XY tree of five spins with a staggered mode

With Pauli matrices X, Y, Z, and no cut-off on the quanta, whose energy is the unit,
H = h + a†a + gV(a + a†), g = 0.4,
h = 0.25(X₁ + X₂ + X₃ + X₄ + X₅) − 0.5(X₁X₂ + Y₁Y₂ + X₂X₃ + Y₂Y₃ + X₃X₄ + Y₃Y₄ + X₃X₅ + Y₃Y₅),
V = Z₁ − Z₂ + Z₃ − Z₄ − Z₅.
Enclose the lowest energy E.

Bounds are rounded outwards (lower ones down, upper ones up). Gaps come from the printed numbers.

h has the lowest level −3.612. With |A|² = A†A, dropping |a + gV|² leaves h − 0.16V² ≥ −5.438, where
V² = 5 − 2(Z₁Z₂ − Z₁Z₃ + Z₁Z₄ + Z₁Z₅ + Z₂Z₃ − Z₂Z₄ − Z₂Z₅ + Z₃Z₄ + Z₃Z₅ − Z₄Z₅).
The bound ignores the commutators
C = [h, V] = −0.5i(Y₁ − Y₂ + Y₃ − Y₄ − Y₅) − 2i(X₁Y₂ − Y₁X₂ − X₂Y₃ + Y₂X₃ + X₃Y₄ − Y₃X₄ + X₃Y₅ − Y₃X₅),
D = [V, C] = −X₁ − X₂ − X₃ − X₄ − X₅ + 8(X₁X₂ + Y₁Y₂ + X₂X₃ + Y₂Y₃ + X₃X₄ + Y₃Y₄ + X₃X₅ + Y₃Y₅),
C†C = 33.25 − 2(X₁ + X₄ + X₅) − 4X₂ − 6X₃ − 0.5(Y₁Y₂ + Y₁Y₄ + Y₁Y₅ + Y₂Y₃ + Y₃Y₄ + Y₃Y₅) − 8(Z₁Z₂ − X₁X₃ + Z₂Z₃ − X₂X₄ − X₂X₅ + Z₃Z₄ + Z₃Z₅ − X₄X₅) + 8.5(Y₁Y₃ + Y₂Y₄ + Y₂Y₅ + Y₄Y₅) + 2(X₁Y₂Y₃ + Y₁Y₂X₃ − X₁Y₂Y₄ + Y₁X₂Y₄ − X₁Y₂Y₅ + Y₁X₂Y₅ + Y₁X₃Y₄ − Y₁Y₃X₄ + Y₁X₃Y₅ − Y₁Y₃X₅ + X₂Y₃Y₄ + Y₂Y₃X₄ + X₂Y₃Y₅ + Y₂Y₃X₅ + Y₃X₄Y₅ + Y₃Y₄X₅) − 4(Y₁X₂Y₃ + Y₂X₃Y₄ + Y₂X₃Y₅ + X₃Y₄Y₅) + 8(X₁Y₂X₃Y₄ − X₁Y₂Y₃X₄ − Y₁X₂X₃Y₄ + Y₁X₂Y₃X₄ + X₁Y₂X₃Y₅ − X₁Y₂Y₃X₅ − Y₁X₂X₃Y₅ + Y₁X₂Y₃X₅).

Eigenstates have ⟨[H, Va]⟩ = ⟨(C − V)a − gV²⟩ = 0. Adding cg times this and its adjoint turns the square into |a + g(1 − c)V − gcC|², and leaves h − g²[(1 + c²)V² − c(1 − c)D + c²C†C]. Its lowest level, a lower bound on E for any c, is at least −5.199 at c = 0.05, −5.059 at 0.1, −5.021 at 0.15, −5.091 at 0.2 and −5.443 at 0.25 (near the best of eleven values tried, 10 ms in all). For c = 0.15 the operator is
h − 0.1636V² + 0.0204D − 0.0036C†C.

The adiabatic bound works with the coordinate q = (a + a†)/2 instead. The zero-point energy of an oscillator of frequency κ gives a†a ≥ (1 − κ²)q² − (1 − κ)/2, and what is left can be minimized at each q. The lowest level of h + 0.8qV is concave in q, so it lies above its chords, and its slope is at most 4 in size. At q = 0, ±0.4, …, ±2.4 it is at least −3.613, −3.934, −4.786, −5.959, −7.299, −8.73, −10.212. With κ = 0.1 the worst piece is −1.575 − 3.5775q + 0.99q² − 0.45, at q ≈ 1.807, so E ≥ −5.257. A finer and wider grid gives −5.249 at κ = 0.1, and a coherent state at q = 1.8 gives E ≤ −4.765.

Ritz gives −3.956 with 1 quantum, −4.178 with 2, −4.535 with 4, −4.803 with 8 and −4.8259757 with 16. From below, E ≥ x if every 32×32 pivot Fₙ = h + n − x − (n + 1)g²VFₙ₊₁⁻¹V is positive, where a completed square shows Fₙ ≥ n/2 for large n. With that and Ritz at 30 quanta, E is in [−4.8259775, −4.8259774] (90 ms). Relative to the shift from h's level (≈ 1.21) the gaps are 51% (square), 16% (commutator) and 35% (adiabatic).

uncertified means | h | V² | D | C†C
lowest level at c = 0 | −2.79 | 16.58 | 36.22 | 53.59
at c = 0.15 | −2.19 | 19.72 | 28.75 | 53.08
Ritz state, with ⟨a†a⟩ ≈ 2.9 | −1.73 | 20.82 | 23.08 | 68.73

As g varies, with the lower bounds on the left:
g | square | commutator (c) | adiabatic (κ) | E | coherent state
0.1 | −3.688 | −3.651 (0.15) | −3.648 (0.93) | [−3.635, −3.634] | −3.612
0.2 | −3.937 | −3.784 (0.15) | −3.764 (0.7) | [−3.712, −3.711] | −3.612
0.3 | −4.449 | −4.108 (0.2) | −4.096 (0.25) | [−3.922, −3.921] | −3.666
0.4 | −5.438 | −5.021 (0.15) | −5.249 (0.1) | [−4.826, −4.825] | −4.765
0.6 | −9.597 | −9.409 (0.05) | −9.828 (0.05) | [−9.341, −9.340] | −9.327
0.8 | −16.316 | −16.217 (0.03) | −16.684 (0) | [−16.187, −16.186] | −16.183